Barta's bound for the XY model on a 13-site fragment of the face-centred cubic lattice

For 13 spins 1/2, H = Σ (−SᵢˣSⱼˣ − SᵢʸSⱼʸ) over 24 bonds: 1–2, 1–5, 1–7, 2–5, 2–7, 2–8, 2–9, 3–6, 3–8, 4–9, 4–10, 5–7, 5–8, 5–11, 6–8, 7–9, 7–11, 8–9, 8–11, 9–10, 9–11, 11–12, 11–13, 12–13. Bound the lowest energy E with total Sᶻ = 1/2, and the step from E to the lowest energy with Sᶻ = 3/2.

Bounds are rounded outwards (lower ones down, upper ones up) unless marked “about”, and the stars' minima are rounded down. Errors and the step's range come from the printed bounds.

Every exchange element is −1/2, though the graph has odd loops, so E ≥ min Hψ/ψ for any ψ > 0 on the 1716 configurations with 6 spins down. If a counts antiparallel bonds, ψ = 1 has Hψ/ψ = −0.5a. As a is at most 16 and averages 24×2×6×7/(13×12) = 168/13, −8 ≤ E ≤ −6.461.

Take ψ = tᵃ with t = 1.07. Exchanging an antiparallel bond's spins adds −½t^(the change in a) to the diagonal energy. The worst configuration at each a:
a | configurations | down spins of the worst | Hψ/ψ
16 | 189 | {2,3,4,7,8,12} | −½(7 + 3t⁻¹ + 5t⁻² + t⁻³) ≥ −7.494
15 | 197 | {2,3,4,5,7,12} | −½(6t + 6 + 3t⁻²) ≥ −7.521
14 | 315 | {2,3,4,5,8,12} | −½(4t² + 2t + 8) ≥ −7.360
13 | 372 | {2,3,4,8,9,12} | −½(2t³ + 5t² + 6) ≥ −7.088
12 | 209 | {2,4,5,8,9,11} | −½(2t⁴ + 5t² + t + 3 + t⁻¹) ≥ −6.676
11 | 222 | {1…5,8} | −½(t⁵ + t⁴ + t³ + 4t² + 4) ≥ −6.259
10 | 135 | {1…5,7} | −½(2t⁵ + 4t³ + 4) ≥ −5.853
9 | 46 | {2,5,7,8,9,11} | −½(6t⁴ + 3t²) ≥ −5.650
8 | 24 | {1,2,3,5,6,7} | −½(4t⁵ + 2t + 2) ≥ −4.876
7 | 3 | {1,2,3,5,6,8} | −½(2t⁶ + 2t⁵ + 3t²) ≥ −4.621
6 | 4 | {3,4,6,8,9,10} | −½(2t⁵ + 2t⁴ + 2t³) ≥ −3.939
So E ≥ −7.521. Raising t worsens the row a = 15, and lowering it a = 16. Numerically, those values of a hold 20% and 27% of the true state's weight.

For comparison, a star of d bonds with Sᶻ = m has its lowest level at −Δ/4 − ½√((d+1)²/4 + (Δ² − 1)m²) if |m| ≤ (d − 1)/2, where Δ = 0 is the zz coupling. Its polarized states, at Δd/4, lie higher. H is half the sum of the stars of 2, 3, 5 and 6 bonds around every site, with the minima −½√(1.5² − 1×0.5²), −4/4, −6/4 and −½√(3.5² − 1×0.5²), so E ≥ ½(−6×0.708 − 1 − 3×1.5 − 3×1.733) = −7.4735.

The eigenvector certifies −6.89835 ≤ E ≤ −6.89834. Barta's and Rayleigh's bounds, each optimized, with parameters counted after symmetry and errors relative to that upper end:
  tᵃ (1 parameter): −7.519 (9.0%) and −6.745 (2.2%)
  a factor per bond and site (9 parameters): −7.062 (2.4%) and −6.8943 (0.059%)
  + pairs at distance 2 (12 parameters, 0.2 s): −6.976 (1.1%) and −6.89787 (0.0068%)
  + all pairs (12 parameters): −6.976 (1.1%) and −6.89787 (0.0068%)
Rayleigh's best t is about 1.161, and at its unrounded value Barta's bound is about −7.9.

With 5 spins down, such functions give [−6.664, −6.58536]. So by them alone the step lies between −6.664 + 6.89787 = 0.23387 and −6.58536 + 6.976 = 0.39064. That sector's eigenvector certifies [−6.58603, −6.58602], and the two eigenvectors narrow the difference to [0.31231, 0.31233].